Stability against breakup of a biexciton with hole masses 10 and 1 and electron masses 1.5 and 1 in a plane

Four point charges move in a continuous plane, with H = Σ pᵢ²/2mᵢ + Σᵢ<ⱼ qᵢqⱼ/rᵢⱼ and ħ = 1. Particles 1 to 4 have charges +1, −1, +1, −1 and masses 10, 1.5, 1, 1. E is the bottom of the spectrum, at zero total momentum. Labels such as 12 name groups of particles. Is there a bound state, and by how much?

All bounds are rounded outwards (lower ones down, upper ones up), with T and the required −V rounded up. Percentages come from the printed numbers and, except the first trial function's, are rounded down.

By the HVZ theorem the continuum starts at the lowest breakup into two fragments. A trial energy proves binding only against lower bounds on those. A fragment with no attraction counts as 0, and a pair with attraction −g/r and ν = 1/mᵢ + 1/mⱼ has −2g²/ν. Triples are bounded below by a verified local energy (Barta) or by their pairs. Upper bounds come from Gaussians or from their own breakups. Rounded outwards:
12: g = 1, ν = 23/30, energy [−2.6087, −2.6086]
14: g = 1, ν = 1.1, energy [−1.8182, −1.8181]
23: g = 1, ν = 5/3, energy −1.2
34: g = 1, ν = 2, energy −1
123: [−2.6215, −2.6090], at least 0.011% below its pair 12
124: [−2.6498, −2.6369], at least 1.0% below its pair 12
134: [−1.8330, −1.8255], at least 0.40% below its pair 14
234: [−1.2688, −1.2592], at least 4.9% below its pair 23

The breakups are:
fragments | their charges | energy
12 + 34 | 0, 0 | [−3.6087, −3.6086]
14 + 23 | 0, 0 | [−3.0182, −3.0181]
124 + 3 | −1, +1 | [−2.6498, −2.6369]
123 + 4 | +1, −1 | [−2.6215, −2.6090]
134 + 2 | +1, −1 | [−1.8330, −1.8255]
234 + 1 | −1, +1 | [−1.2688, −1.2592]
13 + 24 | +2, −2 | 0
The lowest is 12 + 34.

A first trial function is exp(−Σ aᵢⱼrᵢⱼ²), with a₁₂ = 2.7, a₁₄ = 0.0087, a₂₃ = 0.0038, a₃₄ = 0.39 and the rest zero. Its kinetic energy is Σaν ≈ (2.7 × 23/30 + 0.0087 × 1.1 + 0.0038 × 5/3 + 0.39 × 2) ≈ 2.87. Each ⟨1/r⟩ is √(2π/Ω), where Ω is the pair's resistance in a network of conductances aᵢⱼ: Ω₁₂ = 0.3700, Ω₁₃ = 81.27, Ω₁₄ = 80.27, Ω₂₃ = 81.41, Ω₂₄ = 80.42, Ω₃₄ = 2.547. The potential energy is −4.121 + 0.2781 − 0.2798 − 0.2778 + 0.2795 − 1.571 ≈ −5.69. The total, about −2.82, is 22% short of −3.6087.

Sums of such Gaussians, with every aᵢⱼ locally optimized as a random search adds terms, under a growing cap on their widths, give in ball arithmetic the upper bounds U. Margins are relative, and rounded down.
Gaussians | U | margin below −3.6087 | seconds
1 | −2.82 | −21.9% | 0.06
3 | −3.41 | −5.51% | 0.2
8 | −3.57 | −1.08% | 0.6
20 | −3.6957 | 2.41% | 1.1
60 | −3.7358 | 3.52% | 2.5
200 | −3.7408 | 3.66% | 9.7

U first passes −3.6087 with 20 Gaussians. The system is bound, by at least 0.132. A separate splitting of H into triples gives E ≥ −4.333, so the binding energy is at most 0.725.

In the last trial state (⟨1/r⟩ is rounded so as to raise the energy, and ⟨r⟩ is uncertified):
pairs | qᵢqⱼ | ⟨1/r⟩ | ⟨r⟩ | ⟨r⟩ of the pair alone
12 | −1 | 4.6151 | 0.463 | 0.383
13 | +1 | 1.2271 | 1.31 | –
14 | −1 | 1.9785 | 1.15 | 0.550
23 | −1 | 1.5199 | 1.30 | 0.833
24 | +1 | 1.3103 | 1.29 | –
34 | −1 | 1.9053 | 1.02 | 1.00
Its potential energy is thus V ≤ −7.4814, and its kinetic energy is found to be T ≤ 3.3239/m₁ + 2.8856/m₂ + 0.62896/m₃ + 0.85584/m₄. For other masses the same state, best dilated, gives E ≤ −V²/(4T). That proves binding if it's below each breakup whose fragments don't have opposite charges, since a 1/r tail binds any that do. For example:
change | T | E ≤ | those breakups ≥ | verdict
m₁ × 0.8 | 3.8241 | −3.659 | −3.527 (12 + 34) | bound
m₁ × 1.25 | 3.6745 | −3.808 | −3.679 (12 + 34) | bound
m₂ × 0.8 | 4.2219 | −3.314 | −3.143 (12 + 34) | bound
m₂ × 1.25 | 3.3562 | −4.169 | −4.158 (12 + 34) | bound
m₃ × 0.8 | 3.8982 | −3.589 | −3.498 (12 + 34) | bound
m₃ × 1.25 | 3.6152 | −3.870 | −3.720 (12 + 34) | bound
m₄ × 0.8 | 3.9549 | −3.538 | −3.498 (12 + 34) | bound
m₄ × 1.25 | 3.5698 | −3.919 | −3.720 (12 + 34) | bound
At the original masses it's enough that −V ≥ 7.3486 > √(4 × 3.7410 × 3.6087). The repulsions add up to at most 2.538 and can only raise thresholds, so they could all be 5.2% stronger.